One electron on the bare nuclei of C₃H₆OS (SMILES OC/C=C/S)

The 11 nuclei of C₃H₆OS are fixed by this idealized Z-matrix, in bohr and degrees:
O1
C2 O1 2.7
C3 C2 2.8 O1 109
C4 C3 2.55 C2 124 O1 120
S5 C4 3.25 C3 121 C2 180
H6 O1 1.85 C2 107 C3 −50
H7 C2 2.05 O1 108 H6 −170
H8 C2 2.05 O1 109 H6 70
H9 C3 2.05 C2 116 O1 −60
H10 C4 2.05 C3 121 C2 0
H11 S5 2.55 C4 99 C3 180
One nonrelativistic electron in ℝ³ has H = −½Δ − Σ Zᵢ/rᵢ in atomic units. We enclose the deepest levels of this ion, C₃H₆OS⁴⁷⁺.

Bounds are rounded outwards (lower ones down, upper ones up). Percentages come from the printed numbers.

Near a nucleus Z, the other 10 attract by Φ + U₁ + U₂ + …, where the multipole Uₗ has the angular mean square (Mₗrˡ)²/(2l+1), so M₁ is the field. Its 1s level should be near e = −Z²/2 − Φ. Distances are shown rounded, but all sums use them unrounded.
S5: Φ = 8/9.22 + 6/7.72 + 6/5.06 + 6/3.25 + 1/8.66 + 1/8.85 + 1/8.17 + 1/5.35 + 1/4.58 + 1/2.55 ≈ 5.825, so e ≈ −133.825. The fields, 0.57 from C4, 0.23 from C3, 0.15 from H11, 0.10 from C2 and 6 more, combine to M₁ = 1.04; M₂ = 0.229 and M₃ = 0.072.

Cutting space into disjoint balls and their exterior, with Neumann conditions, lowers every level. For a nucleus alone in a ball of radius d, the slopes of hydrogen's regular s and p solutions at Zd give floors, in units of Z²: S (d = 1) has its first two levels above −0.501×256 and −0.126×256; O (d = 0.7) has no level under −0.503×64; C (d = 0.7) has no level under −0.522×36; H (d = 0.5) has no level under −3.056. In O1's ball the others attract by at most Σ Z/(distance − 0.7) ≈ 6/2 + 6/3.78 + 6/5.81 + 16/8.52 + 1/1.15 + 1/3.16 + 1/3.19 + 1/4.42 + 1/6.40 + 1/10.1, which rounds up to 9.5. The exterior's potential is harmonic, so it is lowest on some ball's surface. For each ball, here are that attraction, the floors under its first two levels, and the floor under the potential on its surface.
ball | others | first | second | surface
O1 | 9.5 | −41.7 | – | −21.0
C2 | 13.1 | −31.9 | – | −21.7
C3 | 14.0 | −32.8 | – | −22.6
C4 | 14.4 | −33.2 | – | −23.0
S5 | 7.6 | −135.9 | −39.9 | −23.6
H6 (the worst H) | 13.3 | −16.4 | – | −15.3
So at most one level lies under ρ = −41.7, set by O1's first level, and the ground energy is at least −135.9, against −1152 for the united atom. The balls tried give no ρ a full hartree above the 1s levels of C and O, so those aren't enclosed.

With that count, Temple's lower bound lies about σ²/(−41.7 − e) under the energy of a trial function with variance σ². A plain 1s has σ² ≈ M₁²/Z² + 9M₂²/2Z⁴ + 45M₃²/Z⁶. The factor 1 + Σ Uₗ(1/(lZ²) + r/((l+1)Z)), over l ≤ L, cancels those multipoles and gains about 9M₁²/4Z⁴ + 15M₂²/2Z⁶ + 525M₃²/8Z⁸.
S5: σ² ≈ 1.04²/256 + 0.229²/14564 + 0.072²/372827 ≈ 0.0042, and with every remainder bounded it is at most 0.0043, costing 0.0043/92.1 = 4.7×10⁻⁵. Polarizing gains 3.7×10⁻⁵ + 2.3×10⁻⁸ + 7.9×10⁻¹¹, and leaves σ² ≤ 3.9×10⁻⁶, 2.5×10⁻⁸, 1.1×10⁻⁸ for L = 1, 2, 3.

Temple's and Ritz's bounds take 0.1 s of interval arithmetic. The table has the level's enclosure without polarization, its widths before rounding as L grows, and the best enclosure.
level | near | L=0 | widths at L=1, 2, 3 | best | width/Φ
1 | S5 | [−133.825075, −133.825028] | 4×10⁻⁸, 3×10⁻¹⁰, 1×10⁻¹⁰ | [−133.825065403, −133.825065401] | 3×10⁻⁸%

To more digits S5's e is in [−133.8250283, −133.8250282], so level 1 lies between 3.71×10⁻⁵ and 3.73×10⁻⁵ below it. The balls' −135.9 was 1.6% too low.